35 particles with the Gaussian core exp(−2r²) in a periodic 2D cell

35 identical classical particles lie in a periodic cell of area 35, which is a 60° rhombus. They and their images interact by v(r) = exp(−2r²). Enclose e₀, the least value of the energy per particle e.

Bounds, including those on the frustration, are rounded outwards (lower ones down, upper ones up). Gaps come from the printed bounds.

The edges are 6.357, 6.357, and the wave exp(2πik·x) with indices (n₁ n₂) has k² = q/30.311, where q = n₁² + n₂² − n₁n₂. Take Ewald's split v = s + w with w = v and s = 0, as this Gaussian is wide, and let a hat denote the Fourier transform. Then e = b + ½ Σ s(r) + ½ Σ m ŵ(k). The first sum is over a particle's partners and images, averaged over particles, and the second over k ≠ 0, with m = |Σ exp(2πik·x)|²/1225. The constant is b = [ŵ(0) − w(0)]/2 = 0.285398. Both sums are nonnegative, so e₀ ≥ 0.2853.

A Bravais lattice fits if its reciprocal basis has integer indices with determinant ±35. The best found are:
basis | q | first three r (partners) | ½ Σ m ŵ | e, at most
(1 6) (6 1) | 31, 31 | 1.011 (4), 1.271 (2), 1.573 (2) | 0.020743 | 0.30615
(5 0) (1 7) | 25, 43 | 0.908 (2), 1.191 (4), 1.752 (4) | 0.0297 | 0.3151
(5 5) (2 −5) | 25, 39 | 0.908 (2), 1.134 (2), 1.271 (2) | 0.03011 | 0.3156
(5 5) (4 −3) | 25, 37 | 0.908 (2), 1.105 (2), 1.371 (2) | 0.0308 | 0.3162
The best of 304 numerical descents is lower by 0.00108. A particle's nearest partners average 1.03 at 0.98–0.99, 0.69 at 1.01, 0.34 at 1.03, 0.34 at 1.05, 0.69 at 1.07–1.08 and 0.69 at 1.09–1.10, and its verified energy gives e₀ ≤ 0.30507.

Following Delsarte and Yudin, move a function g(x) = Σ g_k cos(2πk·x)/35 from the first sum to the second. Both stay nonnegative if g lies below s summed over images and g_k ≥ −ŵ(k), and the bound rises by [g₀ − g(0)]/2. Linear programs find g, and Taylor bounds on boxes prove the inequality. Gaps are relative to the 0.0197 between b and the upper bound. Unused waves have g_k = 0, so their ½ Σ m ŵ is dropped, which is listed for the best trial on the same scale. The relaxed (dual) optimum can give an unused wave an impossible m ≤ −0.002, and the first with k² < 5.5 is named.
q up to | waves | lower bound | gap | dropped | violated | seconds
9 | 36 | no gain | – | 97% | m(10 5) = −0.0096 | 0.03
19 | 72 | no gain | – | 92% | – | 0.03
31 | 120 | 0.2857 | 98% | 47% | m(7 6) = −0.081 | 0.2
67 | 252 | 0.30144 | 18% | under 0.1% | m(9 8) = −0.039 | 0.1
100 | 366 | 0.30163 | 17% | under 0.1% | m(13 7) = −0.046 | 0.3
151 | 558 | 0.30165 | 17% | under 0.1% | m(14 11) = −0.014 | 0.3
So 0.30165 ≤ e₀ ≤ 0.30507.

Some waves of the best certificate, with m averaged over those related by symmetry (uncertified; 0 means zero within the solvers' tolerance):
indices | number | q | k | ŵ | ŵ + g_k | m, relaxed | m, trial
(1 1) | 6 | 1 | 0.182 | 1.33 | 1.18 | 0 | 1×10⁻⁵
(2 1) | 6 | 3 | 0.315 | 0.964 | 0.826 | 0 | 4×10⁻⁵
(2 2) | 6 | 4 | 0.363 | 0.819 | 0.692 | 0 | 4×10⁻⁵
(4 2) | 6 | 12 | 0.629 | 0.223 | 0.154 | 0 | 0.0002
(4 3) | 12 | 13 | 0.655 | 0.189 | 0.126 | 0 | 0.00031
(4 4) | 6 | 16 | 0.727 | 0.116 | 0.0669 | 0 | 0.00044
(5 3) | 12 | 19 | 0.792 | 0.0712 | 0.0331 | 0 | 0.00080
(5 4) | 12 | 21 | 0.832 | 0.0514 | 0.0201 | 0 | 0.0016
(5 5) | 6 | 25 | 0.908 | 0.0268 | 0.00541 | 0 | 0.0078
(6 3) | 6 | 27 | 0.944 | 0.0194 | 0.00222 | 0 | 0.015
(6 4) | 12 | 28 | 0.961 | 0.0165 | 0.0011 | 0 | 0.022
(6 5) | 12 | 31 | 1.011 | 0.0101 | 0 | 0.086 | 0.078
(6 6) | 6 | 36 | 1.090 | 0.00447 | 0 | 0.77 | 0.63
(7 4) | 12 | 37 | 1.105 | 0.00380 | 0 | 0.030 | 0.010
(7 5) | 12 | 39 | 1.134 | 0.00275 | 0.00036 | 0 | 0.011
(7 6) | 12 | 43 | 1.191 | 0.00143 | 0.0010 | 0 | 0.023
(8 4) | 6 | 48 | 1.258 | 0.000634 | 0.0016 | 0 | 0.0057
(7 7) | 6 | 49 | 1.271 | 0.000539 | 0.0019 | 0 | 0.0045
(8 5) | 12 | 49 | 1.271 | 0.000539 | 0.0019 | 0 | 0.0048
(8 6) | 12 | 52 | 1.310 | 0.000331 | 0.00211 | 0 | 0.0090
Over all waves, and from unrounded values, the trial's ½ Σ (ŵ + g_k) m is 68% of the gap, with 7% from (4 3), and its pairs' s − g is the rest.

The infinite triangular crystal has e = 0.301194. This cell provably frustrates it, by between 0.00045 and 0.0039 per particle.